An acceptor in a cubic valence band

The Luttinger parameters are γ₁ = 1, γ₂ = 0.05 and γ₃ = 0.1. With spin-3/2 matrices J, in effective atomic units, H = 0.5625p² − 0.05Σ_a p_a²J_a² − 0.1Σ_(a<b) p_ap_b(J_aJ_b + J_bJ_a) − 1/r. Enclose E, the lowest level with F_z = L_z + J_z ≡ 3/2 mod 4 and odd parity, in the 3D continuum.

Bounds, including intermediate ones, are rounded outwards (lower ones down, upper ones up). Gaps and percentages come from the printed numbers.

The bands' inverse masses are 0.9 and 1.1 along [001], and 0.8 and 1.2 along [111]. The kinetic energy is ½p·Gp for a 12×12 matrix G, whose symmetric choice has eigenvalues 0.6697 (×4), 1.030 (×4), 1.2 (×2) and 1.4 (×2). The momenta commute, so −0.02iε_abc J_c + 0.07iε_abc J_c³ can be added to G_ab for free, which makes them 0.7920 (×4), 0.8043 (×4), 1.09875 (×2) and 1.70875 (×2).

The kinetic energy is at least 0.3955p², and the sector's lowest Coulomb level has n = 2, so E ≥ −1/(2·0.791·2²) ≥ −0.1581. From above, the trial function r e^(−λr) with nℓ, m, spin = 2p, 0, 3/2 has ⟨H⟩ = 0.48λ² − 0.5λ, and λ = 0.52 gives E ≤ −0.1302.

To prove E ≥ ε, show that H − ε has no negative eigenvalue. For a share t of the kinetic energy, write H − ε = [t(p² + λ²)/2 − 1/r] + W. The bracket is diagonal in the Sturmians, which are Coulomb functions with the common exponent λ and ⟨1/r⟩ = 1. Its entries are tλn − 1, with n = radial nodes + ℓ + 1, so only the first few are negative. W is a sum of squares ‖Xψ‖². Projecting each Xψ on a few Sturmians can only lower it, and leaves a finite matrix (Bazley–Fox).

Now every square is projected on n ≤ N + 1 and ℓ ≤ max ℓ + 1. The upper bound is Rayleigh–Ritz's on n ≤ N, with its own λ, and both are checked in interval arithmetic.
N | max ℓ | functions | λ | t | lower | upper | gap/binding | seconds, given λ
2 | 1 | 3 | 0.6 | 0.79 | −0.1475 | −0.1437 | 0.026 | 0.2
3 | 2 | 6 | 0.6 | 0.79 | −0.14638 | −0.1440 | 0.016 | 0.1
4 | 3 | 16 | 0.6 | 0.79 | −0.14599 | −0.14559 | 0.0027 | 0.1
6 | 5 | 47 | 0.6 | 0.79 | −0.145814 | −0.1457621 | 3.6e-4 | 0.2
8 | 6 | 89 | 0.6 | 0.79 | −0.145781 | −0.1457646 | 1.1e-4 | 0.2
11 | 7 | 212 | 0.6 | 0.79 | −0.1457696 | −0.14576559 | 2.8e-5 | 0.3
15 | 8 | 356 | 0.6 | 0.79 | −0.1457667 | −0.14576567 | 7.1e-6 | 0.8
19 | 9 | 690 | 0.6 | 0.79 | −0.14576603 | −0.14576567 | 2.5e-6 | 3
The binding energy obeys 0.14576567 ≤ −E ≤ 0.14576603, and relative gaps use its lower end. The earlier lower bound falls short of the best upper one by 8.5% (G's least eigenvalue).

At N = 11 and ε = −0.1457696, W = ½p·(G − 0.79)p + 0.0035696.

Keeping only the lowest angular momenta, at N = 11 and the same λ, with t searched afresh:
max ℓ | its weight in ψ at N = 19 (uncertified) | lower | upper
1 | 0.99293 | −0.14595 | −0.1440
3 | 0.00705 | −0.1457701 | −0.1457589
5 | 2.0e-5 | −0.1457696 | −0.14576554

The best Ritz function's moments (uncertified), with the first trial's in brackets, are ⟨1/r⟩ ≈ 0.292 (0.260), ⟨r⟩ ≈ 4.29 (4.81), ⟨p²⟩ ≈ 0.343 (0.270), ⟨J_z⟩ ≈ 0.957 (1.50) and ⟨J_z²⟩ ≈ 1.33 (2.25).

Other levels, bounded the same way:
sector | level | lower | upper | level − E ≥ | ≤
F_z ≡ 3/2 mod 4, even | 1 | −0.51316 | −0.51296 | −0.36740 | −0.36719
F_z ≡ 1/2 mod 4, even | 1 | −0.51316 | −0.51296 | −0.36740 | −0.36719
F_z ≡ 1/2 mod 4, odd | 1 | −0.14577 | −0.14576 | −0.00001 | 0.00001

Varying a factor on γ₂ and γ₃:
factor | binding at least | at most
0.3 | 0.13029 | 0.13030
0.6 | 0.13634 | 0.13635
0.9 | 0.14324 | 0.14325
1 | 0.14576 | 0.14577